A three-state model of the double occupancy of C2 in 1,3,4-thiadiazole, bounded by hand

1,3,4-Thiadiazole, C₂H₂N₂S, is the planar ring S–CH–N–N–CH, numbered 1 to 5 in that order. The ring atoms lie on a circle in the yz plane, with z pointing from its centre to S1 and numbers increasing from +z towards +y, and outside bonds are radial. Its bonds, and their symmetric copies, are S1–C2 = 1.73, C2–N3 = 1.31, N3–N4 = 1.34 and C–H = 1.09 Å. Take the Coulomb Hamiltonian Ĥ of 6 π electrons (38 more are frozen) in 5 orbitals: π₁² π₂² π₃² of Hartree–Fock (RHF) in cc-pVDZ, and the 2 virtual π combinations closest to the STO-3G space. A is the double occupancy of C2, n↑n↓ in its atomic π orbital, averaged over its C₂v images. Atomic orbitals are the valence STO-3G functions, projected on the active orbitals and Löwdin-orthogonalized.

Keep only the RHF determinant Φ and the normalized parts π₃² → π₄² of ĤΦ and π₃ → π₅ of AΦ. In that order, rounding defines a finite model. With rows separated by semicolons, the energy above Φ's, in 0.01 Eh, is
H = [0, 8, 0; 8, 64, 9; 0, 9, 48],
and A = 0.2559 + 0.01B, with
B = [0, 11, 17; 11, −1, 11; 17, 11, −3].
Enclose ⟨B⟩ in the lowest eigenvector ψ of H, whose eigenvalue is E₀. Bounds are rounded outwards.

The bounds on s² and 2sΔ, and the second proof's energy U, are rounded up before they are used. Widths and the percentage come from the printed numbers.

Without its first row and column, H has Gershgorin discs that start at 64 − 9 = 55 and 48 − 9 = 39. By interlacing, its second eigenvalue is at least β = 39. The discs of B give −31 ≤ B ≤ 28. A trial vector with mean energy U and variance σ² is within an angle of ψ whose sine s obeys s² ≤ σ²/(σ² + (β − U)²). If B has mean b and variance Δ² in it, splitting ψ along and across it gives b − 2sΔ − s²(b + 31) ≤ ⟨B⟩ ≤ b + 2sΔ + s²(28 − b).

Φ itself has U = b = 0, σ² = 8² = 64 and Δ² = 11² + 17² = 410. So s² ≤ 64/(64 + 39²) ≈ 0.0404, 2sΔ ≤ 8.14, and ⟨B⟩ lies in [−10, 10].

First-order perturbation theory gives (1, −8/64, 0/48), and 20 times that rounds to v = (20, −2, 0). Then v·v = 404, Hv = (−16, 32, −18) and Bv = (−22, 222, 318), so U = −384/404 ≈ −0.95050, σ² = 1604/404 − U² ≈ 3.0669, b = −884/404 ≈ −2.188 and Δ² = 150892/404 − b² ≈ 368.7. So s² ≤ 3.0669/(3.0669 + 39.95²) ≈ 0.00192, 2sΔ ≤ 1.69, and ⟨B⟩ lies in [−4.0, −0.4].

Correcting each entry but the first by its residual over H_ii − U gives (20, −2 − 30.1/65, 18/49), and 5 times that rounds to v = (100, −12, 2). Then v·v = 10148, Hv = (−96, 50, −12) and Bv = (−98, 1134, 1562), so U = −10224/10148 ≈ −1.007489, σ² = 11860/10148 − U² ≈ 0.15367, b = −20284/10148 ≈ −1.999 and Δ² = 3735404/10148 − b² ≈ 364.1. So s² ≤ 0.15367/(0.15367 + 40.007²) ≈ 9.60×10⁻⁵, 2sΔ ≤ 0.374, and ⟨B⟩ lies in [−2.38, −1.62].

Correcting each entry but the first by its residual over H_ii − U gives (100, −12 − 37.9/65, 2 + 10/49), and 5 times that rounds to v = (500, −63, 11). Then v·v = 254090, Hv = (−504, 67, −39) and Bv = (−506, 5684, 7774), so U = −256650/254090 ≈ −1.01007517, σ² = 260026/254090 − U² ≈ 0.0031100, b = −525578/254090 ≈ −2.068 and Δ² = 92998968/254090 − b² ≈ 361.7. So s² ≤ 0.0031100/(0.0031100 + 40.01²) ≈ 1.95×10⁻⁶, 2sΔ ≤ 0.0532, and ⟨B⟩ lies in [−2.13, −2.01].

A second proof needs no gap. If H + λB − L is positive, its mean in ψ gives λ⟨B⟩ ≥ L − E₀ ≥ L − U, with U = −1.01007 from the last v. Each L is just under the lowest eigenvalue of H + λB, found numerically, at the best of 12 round λ of each sign. For λ = 0.005 and L = −1.02049 that matrix is [1.02049, 8.055, 0.085; 8.055, 65.01549, 9.055; 0.085, 9.055, 49.00549]. Eliminating from the last row up, exactly but shown rounded, leaves [1.020343, 8.039294; 8.039294, 63.34235], and finally 1.020343 − 8.039294²/63.34235 ≈ 1×10⁻⁵. All pivots are positive, so ⟨B⟩ ≥ (−1.02049 + 1.01007)/0.005 = −2.084.

For λ = −0.005 and L = −1.00011 that matrix is [1.00011, 7.945, −0.085; 7.945, 65.00511, 8.945; −0.085, 8.945, 49.01511]. Eliminating from the last row up, exactly but shown rounded, leaves [0.999963, 7.960512; 7.960512, 63.372695], and finally 0.999963 − 7.960512²/63.372695 ≈ 9×10⁻⁶. All pivots are positive, so ⟨B⟩ ≤ (−1.00011 + 1.01007)/(−0.005) = −1.992.

The second proof's interval is 1.3 times narrower than the first proof's best. Together they put ⟨B⟩ in [−2.084, −2.01], and this model's ⟨A⟩ in [0.23506, 0.2358]. Diagonalization (uncertified) gives E₀ = −1.01014, a second eigenvalue of 44.2 against β = 39, and ⟨B⟩ = −2.038, of whose size the width is 3.6%. With all ¹A₁ states of these orbitals, ⟨A⟩ would be 0.186; the bounds cover neither the truncation nor the rounding.